A sum of squares for spinless fermions on a square

The c are fermion operators, and n = c†c. There are N particles. Enclose the lowest eigenvalue E₀ of
  (a) H = 4n₁n₂ + 4n₁n₄ + 4n₂n₃ + 4n₃n₄ − (c†₁c₂ + c†₁c₄ + c†₂c₃ + c†₃c₄ + h.c.); N = 2
  (b) H = 4n₁n₂ + 2n₁n₄ + 2n₂n₃ + 2n₃n₄ − (c†₁c₂ + c†₁c₄ + c†₂c₃ + c†₃c₄ + h.c.); N = 2

Bounds are rounded outwards (lower ones down, upper ones up). Unless stated otherwise, percentages come from the rounded numbers as printed.

(a) The aim is to write the energy as a constant plus squares A†A, whose means cannot be negative. H is unchanged by complex conjugation and the site permutations (1 2 3 4) and (1 3). Average the ground state over the group that these generate, and write ≃ between operators that then have equal means. Then H ≃ −8c†₁c₂ + 16n₁n₂. Take
  A₁ = 3n₁ + 3n₂ − 3n₃ − n₄ − 3c†₁c₄ − 3c†₂c₃ + 4c†₃c₂ + 2c†₄c₁ + 9n₁n₂ − 10n₃n₄
    A₁†A₁ = 13n₁ + 25n₂ + 18n₃ + 10n₄ + 207n₁n₂ − 18n₁n₃ − 19n₁n₄ − 43n₂n₃ − 6n₂n₄ + 186n₃n₄ − 54n₁n₂n₃ − 18n₁n₂n₄ − 60n₁n₃n₄ − 60n₂n₃n₄ − 180n₁n₂n₃n₄ − (11c†₁c₄ + 21c†₂c₃ + 24n₁c†₂c₃ + 30n₂c†₁c₄ + 17n₃c†₁c₄ + 41n₄c†₂c₃ − 18c†₁c†₂c₄c₃ + 17c†₁c†₃c₄c₂ + h.c.) ≃ 66n₁ − 64c†₁c₂ + 331n₁n₂ − 24n₁n₃ − 224n₁c†₂c₃ + 36c†₁c†₂c₄c₃ − 192n₁n₂n₃ − 180n₁n₂n₃n₄
  A₂ = 3c†₁c†₃ + c†₁c†₄ + 15c†₂c†₃ + 4c†₂c†₄ (a Q condition, as squares of pairs c†c† are called)
    A₂†A₂ = 251 − 10n₁ − 241n₂ − 234n₃ − 17n₄ + 9n₁n₃ + n₁n₄ + 225n₂n₃ + 16n₂n₄ − (49c†₁c₂ + 63c†₃c₄ − 3n₁c†₃c₄ − 60n₂c†₃c₄ − 45n₃c†₁c₂ − 4n₄c†₁c₂ − 12c†₁c†₃c₄c₂ − 15c†₁c†₄c₃c₂ + h.c.) ≃ 251 − 502n₁ − 224c†₁c₂ + 226n₁n₂ + 25n₁n₃ + 224n₁c†₂c₃ − 30c†₁c†₂c₄c₃
  (Σn − 2) ≃ −2 + 4n₁, whose mean is 0
Let W = A₁†A₁ + A₂†A₂ + 109(Σn − 2), and compare it with the energy term by term:
operator | coefficient in W | in 36H
c†₁c₂ | −64 − 224 = −288 | −288
n₁n₂ | 331 + 226 = 557 | 576
n₁ | 66 − 502 + 109·4 = 0 | 0
n₁n₃ | −24 + 25 = 1 | 0
n₁c†₂c₃ | −224 + 224 = 0 | 0
n₁n₂n₃ | −192 | 0
c†₁c†₂c₄c₃ | 36 − 30 = 6 | 0
n₁n₂n₃n₄ | −180 | 0
1 | 251 + 109·(−2) = 33 | 0
So 36H ≃ W − 33 + 19n₁n₂ − n₁n₃ − 6c†₁c†₂c₄c₃ + 192n₁n₂n₃ + 180n₁n₂n₃n₄. As ⟨W⟩ ≥ 0 and products of n's have means in [0, 1] and the other terms in [−½, ½], E₀ ≥ (−33 − 1 − 3)/36 = −37/36 ≥ −1.0278.

For an upper bound, take the state (unnormalized; a ket lists its sites' occupations, and its own creation operators stand in the order of those sites):
  |1100⟩ + 5|1010⟩ + |1001⟩ + |0110⟩ − |0011⟩ on sites 1, 2, 3 and 4, with ⟨c†₁c₂⟩ = ⟨c†₁c₄⟩ = ⟨c†₂c₃⟩ = ⟨c†₃c₄⟩ = 5/29, ⟨n₁n₂⟩ = ⟨n₁n₄⟩ = ⟨n₂n₃⟩ = ⟨n₃n₄⟩ = 1/29
This gives −8·(5/29) = −40/29 from the hopping and 16·(1/29) = 16/29 from the interaction. So ⟨H⟩ = −24/29 ≤ −0.8275.

Hence −1.0278 ≤ E₀ ≤ −0.8275, a gap of 15% of the energy that the trial state gains by hopping (1.379). Numerically (uncertified) E₀ ≈ −0.8284, so the lower bound has over 99% of the slack. Of the unrounded lower bound's slack in the ground state, in shares rounded to add up, the squares in turn hold 34%, 3%, and the leftover terms 63%.

(b) H is unchanged by complex conjugation and the site permutation (1 2)(3 4). Average the ground state over the group that these generate, and write ≃ between operators that then have equal means. Then H ≃ −2c†₁c₂ − 4c†₁c₄ − 2c†₃c₄ + 4n₁n₂ + 4n₁n₄ + 2n₃n₄. Take
  A₁ = 2n₁ − 2n₃ − c†₁c₂ − c†₁c₄ + c†₂c₁ − c†₂c₃ + c†₃c₂ + c†₃c₄ + c†₄c₁ − c†₄c₃ + 2n₁n₂ + 2n₁n₄ − 2n₂n₃ − 2n₃n₄
    A₁†A₁ = 6n₁ + 2n₂ + 6n₃ + 2n₄ + 10n₁n₂ − 8n₁n₃ + 10n₁n₄ + 10n₂n₃ + 10n₃n₄ − 24n₁n₂n₃ + 8n₁n₂n₄ − 24n₁n₃n₄ + 8n₂n₃n₄ − 16n₁n₂n₃n₄ − (2c†₁c₂ + 2c†₁c₃ + 2c†₁c₄ + 2c†₂c₃ − 2c†₂c₄ + 2c†₃c₄ + 2n₁c†₂c₃ + 2n₁c†₂c₄ + 2n₁c†₃c₄ − 2n₂c†₁c₃ + 2n₂c†₁c₄ + 2n₂c†₃c₄ + 2n₃c†₁c₂ + 2n₃c†₁c₄ + 2n₃c†₂c₄ + 2n₄c†₁c₂ − 2n₄c†₁c₃ + 2n₄c†₂c₃ − 2c†₁c†₂c₄c₃ + 2c†₁c†₄c₃c₂ + h.c.) ≃ 8n₁ + 8n₃ − 4c†₁c₂ − 8c†₁c₄ − 4c†₃c₄ + 10n₁n₂ − 8n₁n₃ + 20n₁n₄ + 10n₃n₄ − 8n₁c†₂c₃ − 8n₁c†₃c₄ − 8n₃c†₁c₂ − 8n₃c†₁c₄ + 4c†₁c†₂c₄c₃ − 4c†₁c†₄c₃c₂ − 16n₁n₂n₃ − 16n₁n₃n₄ − 16n₁n₂n₃n₄
  A₂ = c†₁c†₂ + 2c†₁c†₃ + c†₁c†₄ + c†₂c†₃ − c†₃c†₄ (a Q condition)
    A₂†A₂ = 8 − 6n₁ − 2n₂ − 6n₃ − 2n₄ + n₁n₂ + 4n₁n₃ + n₁n₄ + n₂n₃ + n₃n₄ − (2c†₁c₂ − 2c†₁c₃ + 2c†₁c₄ + 2c†₂c₃ + 2c†₂c₄ + 2c†₃c₄ − 2n₁c†₂c₃ − n₁c†₂c₄ − 2n₁c†₃c₄ + n₂c†₁c₃ − 2n₃c†₁c₂ − 2n₃c†₁c₄ − n₃c†₂c₄ + n₄c†₁c₃ + c†₁c†₂c₄c₃ − c†₁c†₄c₃c₂ + h.c.) ≃ 8 − 8n₁ − 8n₃ − 4c†₁c₂ − 8c†₁c₄ − 4c†₃c₄ + n₁n₂ + 4n₁n₃ + 2n₁n₄ + n₃n₄ + 4n₁c†₂c₃ + 4n₁c†₃c₄ + 4n₃c†₁c₂ + 4n₃c†₁c₄ − 2c†₁c†₂c₄c₃ + 2c†₁c†₄c₃c₂
  (Σn − 2) ≃ −2 + 2n₁ + 2n₃, whose mean is 0
Let W = A₁†A₁ + 2A₂†A₂ + 4(Σn − 2):
operator | in W | in 6H
c†₁c₂ | −4 + 2·(−4) = −12 | −12
c†₁c₄ | −8 + 2·(−8) = −24 | −24
c†₃c₄ | −4 + 2·(−4) = −12 | −12
n₁n₂ | 10 + 2 = 12 | 24
n₁n₄ | 20 + 2·2 = 24 | 24
n₃n₄ | 10 + 2 = 12 | 12
n₁ | 8 + 2·(−8) + 4·2 = 0 | 0
n₁n₃ | −8 + 2·4 = 0 | 0
n₁c†₂c₃ | −8 + 2·4 = 0 | 0
n₁c†₃c₄ | −8 + 2·4 = 0 | 0
n₁n₂n₃ | −16 | 0
n₁n₃n₄ | −16 | 0
n₃ | 8 + 2·(−8) + 4·2 = 0 | 0
n₃c†₁c₂ | −8 + 2·4 = 0 | 0
n₃c†₁c₄ | −8 + 2·4 = 0 | 0
c†₁c†₄c₃c₂ | −4 + 2·2 = 0 | 0
c†₁c†₂c₄c₃ | 4 + 2·(−2) = 0 | 0
n₁n₂n₃n₄ | −16 | 0
1 | 2·8 + 4·(−2) = 8 | 0
So 6H ≃ W − 8 + 12n₁n₂ + 16n₁n₂n₃ + 16n₁n₃n₄ + 16n₁n₂n₃n₄. Thus E₀ ≥ −4/3 ≥ −1.3334.

For an upper bound, take the state:
  3|1010⟩ + 2|1001⟩ + 2|0110⟩ + 3|0101⟩ on sites 1, 2, 3 and 4, with ⟨c†₁c₂⟩ = ⟨c†₃c₄⟩ = 6/13, ⟨c†₁c₄⟩ = ⟨c†₂c₃⟩ = ⟨n₁n₂⟩ = ⟨n₃n₄⟩ = 0, ⟨n₁n₄⟩ = ⟨n₂n₃⟩ = 2/13
This gives −4·(6/13) = −24/13 from the hopping and 4·(2/13) = 8/13 from the interaction. So ⟨H⟩ = −16/13 ≤ −1.2307.

Hence −1.3334 ≤ E₀ ≤ −1.2307, a gap of 5.6% of the energy that the trial state gains by hopping (1.846). Numerically E₀ ≈ −1.2361, so the lower bound has 95% of the slack. The squares hold 28%, 72%, and the leftover terms 0%.